Exact dimer ground states of a spin-½ chain with two dimers per cell

Each cell n ∈ ℤ has spins aₙ, bₙ, cₙ and dₙ of length ½ (ħ = 1), in that order. With Tₙ = aₙ + bₙ and Uₙ = cₙ + dₙ,

H = D + λV, D = Σₙ [0.5 Tₙ² + 0.5 Uₙ²], V = Σₙ [cₙ·Tₙ + cₙ₊₁·Uₙ].

Singlets on these dimers have energy 0. Bracket the range −λ₋ ≤ λ ≤ λ₊ in which no state is lower.

If C is a spin, or a sum of spins, outside a dimer of total spin T, and has length at most ℓ, then −r T²/2 ≤ C·T ≤ ℓ T²/2, with r = 1 for ℓ = ½ and ℓ + 1 otherwise, the triplet being the worst case. H ≥ 0 as long as each dimer's term in D pays for its terms in λV.

For λ > 0, the terms of V, grouped by dimer, obey cₙ·Tₙ ≥ −Tₙ²/2 and cₙ₊₁·Uₙ ≥ −Uₙ²/2, so λ₊ ≥ 1.

Any state with ⟨λV⟩ < 0 wins once |λ| > ⟨D⟩/|⟨V⟩|. As a product state that repeats every cell, couple a₁ with b₁ to a singlet, so that ⟨a₁·b₁⟩ = −3/4; likewise d₁ with c₂. Per cell this has ⟨D⟩ = 3/4 and ⟨V⟩ = −3/4, so λ₊ ≤ 1. So λ₊ = 1 exactly.

For λ < 0, the terms of −V, grouped by dimer, obey −cₙ·Tₙ ≥ −(1/2) Tₙ²/2 and −cₙ₊₁·Uₙ ≥ −(1/2) Uₙ²/2, so λ₋ ≥ 2.

As a product state that repeats every cell, point a₁, b₁, c₁, d₁ up. Per cell this has ⟨D⟩ = 2 and ⟨V⟩ = 1, so λ₋ ≤ 2. So λ₋ = 2 exactly.